The order of the levels of a one-electron model of Re⁵⁺

In the continuum in three dimensions, H = −½∇² + V(r) in atomic units, with V(r) = −(6 + 69/(1 + 4.4(e^(1.4r) − 1)))/r. The parameters are round model values. A level's label starts with its number of radial nodes plus ℓ + 1. In what order do the bound levels come, as 70 spin-½ particles fill them, and how short a proof does each step have?

Bounds are rounded outwards (lower ones down, upper ones up), and each staircase's heights away from the curve that it bounds, sometimes with an extra margin. Gaps between levels come from the printed numbers.

At a fixed energy ε, w = √r times the radial function obeys w″ = Qw in the variable ln r, with Q = (ℓ + ½)² + 2r²(V − ε). By Sturm's theorem its zeros count the sector's levels below ε, and raising Q can only remove zeros. So a staircase above Q can prove that one level is below ε, and a staircase below Q that the next is above. The table lists consecutive levels from a validated integration, leaving out the deepest, with the running number of states. It then gives the gap to the next level, between the middles of their intervals and relative to the lower one's binding energy, a separating ε, and the fewest steps found for the two staircases, with at most 60 each and round radii.

level | E between | states | gap | ε | steps
4s | −26.29 and −26.28 | 30 | 12% | – | none found
4p | −23.11 and −23.10 | 36 | 26% | −19 | 33 + 37
4d | −17.17 and −17.16 | 46 | 45% | −12 | 14 + 7
4f | −9.390 and −9.389 | 60 | 21% | – | none found
5s | −7.415 and −7.414 | 62 | 16% | – | none found
5p | −6.235 and −6.234 | 68 | 33% | −5.2 | 40 + 21
5d | −4.198 and −4.197 | 78 | 38% | −3.4 | 26 + 29
6s | −2.586 and −2.585 | 80 | 15% | – | none found
6p | −2.195 and −2.194 | 86 | 8.5% | – | none found
5f | −2.009 and −2.008 | 100 | – | – | –
In this model the 70 particles leave eight places free in 5d.

One of these pairs of staircases is written out below. On a step of height ±k², let a be k times its length in ln r. Then y = w′/w becomes k(y + k tanh a)/(k + y tanh a) for +k², and k(y − k tan a)/(k + y tan a) for −k². A finite first step starts w at y = k, and the last step adds a zero if it's entered with y < −k. A wall is an infinitely high step, which starts w at zero or ends the count. Each row gives the radius where a step ends, its height (proved in interval arithmetic), a, the new y and the zeros so far. The proof itself uses unrounded a and y.

For 4d < −12, Q = 6.25 − 12r + 24r² − 690r/(22e^(1.4r) − 17), and a staircase above Q must give at least two zeros:
r | height | a | y | zeros
0.037 | 6.26 | – | 2.502 | 0
0.058 | 1.71 | 0.5878 | 1.588 | 0
0.077 | −0.19 | 0.1235 | 1.056 | 0
0.095 | −1.61 | 0.2666 | 0.5782 | 0
0.115 | −2.73 | 0.3157 | 0.03464 | 0
0.145 | −3.78 | 0.4507 | −0.8984 | 0
0.245 | −5.03 | 1.176 | −167.2 | 0
0.43 | −7.27 | 1.517 | 0.1895 | 1
0.52 | −6.06 | 0.4678 | −1.015 | 1
0.61 | −4.27 | 0.3299 | −2.070 | 1
0.71 | −1.71 | 0.1985 | −3.424 | 1
0.87 | 3.52 | 0.3813 | −8.156 | 1
1.35 | 26.55 | 2.264 | 5.671 | 2
∞ | wall | – | – | 2

For 4f > −12, Q = 12.25 − 12r + 24r² − 690r/(22e^(1.4r) − 17), and a staircase below Q must give no zeros:
r | height | a | y | zeros
0.12 | 1.98 | – | 1.407 | 0
0.17 | 0.15 | 0.1349 | 0.9811 | 0
0.22 | −0.97 | 0.2539 | 0.5765 | 0
0.52 | −1.81 | 1.157 | −1.260 | 0
0.7 | −0.07 | 0.07865 | −2.049 | 0
1.15 | 4 | 0.9929 | −2.389 | 0
∞ | 21.66 | – | k ≈ 4.654 | 0